Free energy of the spin-½ XY antiferromagnet on the star (3.12.12) lattice at T = 4

The infinite star (3.12.12) lattice has sites A to F in each cell (x,y). The bonds are A–B, A–C, A–F(0,−1), B–C, B–E(−1,0), C–D, D–E, D–F, E–F and their translates, where a bare letter means cell 0. Each site has Pauli matrices X, Y, Z, and H is the sum of XᵢXⱼ + YᵢYⱼ over bonds. Bound f = −T ln tr e^(−H/T) per site.

Bounds are rounded outwards (lower ones down, upper ones up). Gaps and their scale Δ come from the printed numbers, and Δ is rounded up.

Cover the lattice with copies of a tile of N sites. The product of their Gibbs states gives Nf ≤ −T ln tr e^(−H_tile/T) + ⟨cut bonds⟩ (Gibbs–Bogoliubov). For a lower bound, put bonds related by H's symmetries in one class, and divide each coupling in the tile by the share of its class that the tiles keep. H is then the mean of that tiling's symmetric images, and as f is concave in H, Nf is at least the scaled tile's free energy.

The tile 1 = A, 2 = B, 3 = C, 4 = D, 5 = E, 6 = F has the trace e^(3/2) + 4e^(1.24) + 2e^(1.21) + e^(1.16) + 2e^(1.10) + … ≈ 92.286, and the cut bonds average zero, so f ≤ −3.0165. Scaling 3–4 by 3 makes the trace e^(5/2) + 4e^(2.12) + 2e^(1.87) + e^(1.84) + e^(1.77) + … ≈ 142.03, so f ≥ −3.3041.

These are the bounds from the most compact tiles found, with times that leave out that search.
N | bonds kept | f ≥ | f ≤ | time
6 | 7 of 9 | −3.3041 | −3.0165 | 0.03 s
12 | 15 of 18 | −3.2048 | −3.0360 | 3 s

Now order the sites by y, then x, then letter. Give each a shield, a few earlier sites, and let h be its bonds to earlier sites. By strong subadditivity, f is at least the mean over sites of ⟨h⟩ − T[S(site and shield) − S(shield)]. Each term alone is at least −T ln λmax(R), where R is e^(−h/T) traced over the site.
A has the earlier neighbour F(0,−1), and R = 2.128. Its shield then grows by E(−1,0), F(1,−1), F(−1,0), F(2,−1).
B has the earlier neighbours A, E(−1,0), and R has eigenvalues 2.000, 2.261 (×2), 2.521. Its shield then grows by F(1,−1), F(−1,0), F(2,−1).
C has the earlier neighbours B, A, and R has eigenvalues 2.000, 2.261 (×2), 2.521. Its shield then grows by F(1,−1), F(−1,0), F(2,−1).
D has the earlier neighbour C, and R = 2.128. Its shield then grows by F(1,−1), F(−1,0), F(2,−1), F(−2,0).
E has the earlier neighbour D, and R = 2.128. Its shield then grows by F(1,−1), F(2,−1), F(−1,0), F(3,−1).
F has the earlier neighbours E, D, and R has eigenvalues 2.000, 2.261 (×2), 2.521. Its shield then grows by F(−1,0), F(2,−1), F(−2,0).
So −(2/3) ln(2.128 × 2.521 × 2.521 × 2.128 × 2.128 × 2.521) gives f ≥ −3.36. The Markov entropy decomposition instead minimizes that mean over density matrices that agree wherever their images under H's symmetries overlap, with shields grown to k sites. Its gap to the best tiling's f ≤ −3.0360 is given relative to Δ = 0.328, the most that the best lower bound lets f lie below −T ln 2.
k | unknown averages | f ≥ | gap/Δ | time
1 | 6 | −3.1172 | 25% | 0.2 s
2 | 12 | −3.1010 | 20% | 0.2 s
3 | 94 | −3.1010 | 20% | 0.5 s
4 | 320 | −3.1005 | 20% | 1 s
5 | 1429 | −3.1005 | 20% | 7 s

These are some uncertified averages in the density matrices that attain those bounds, with a dash where none of them holds the sites.
average | k = 1 | k = 2 | k = 5
⟨XX⟩ on A, B | −0.191 | −0.183 | −0.182
⟨XX⟩ on A, F(0,−1) | −0.248 | −0.244 | −0.243
⟨XX⟩ on A, E(−1,0) | 0.503 | 0.044 | 0.043
⟨XX⟩ on F(0,−1), E(−1,0) | – | −0.011 | −0.010
⟨XX⟩ on D, F(1,−1) | – | 0.007 | 0.002
⟨XX⟩ on C, F(1,−1) | – | −0.022 | −0.0004

For comparison, the high-temperature series −T ln 2 − (3/2)T⁻¹ + (2/3)T⁻² + (5/4)T⁻³ is no bound. It is set beside the bounds on f here.
T | k = 3 ≥ | tiles ≤ | series
16 | −11.182 | −11.165 | −11.181
8 | −5.722 | −5.689 | −5.720
4 | −3.101 | −3.036 | −3.086
2 | −1.956 | −1.819 | −1.813
1 | −1.575 | −1.311 | −0.276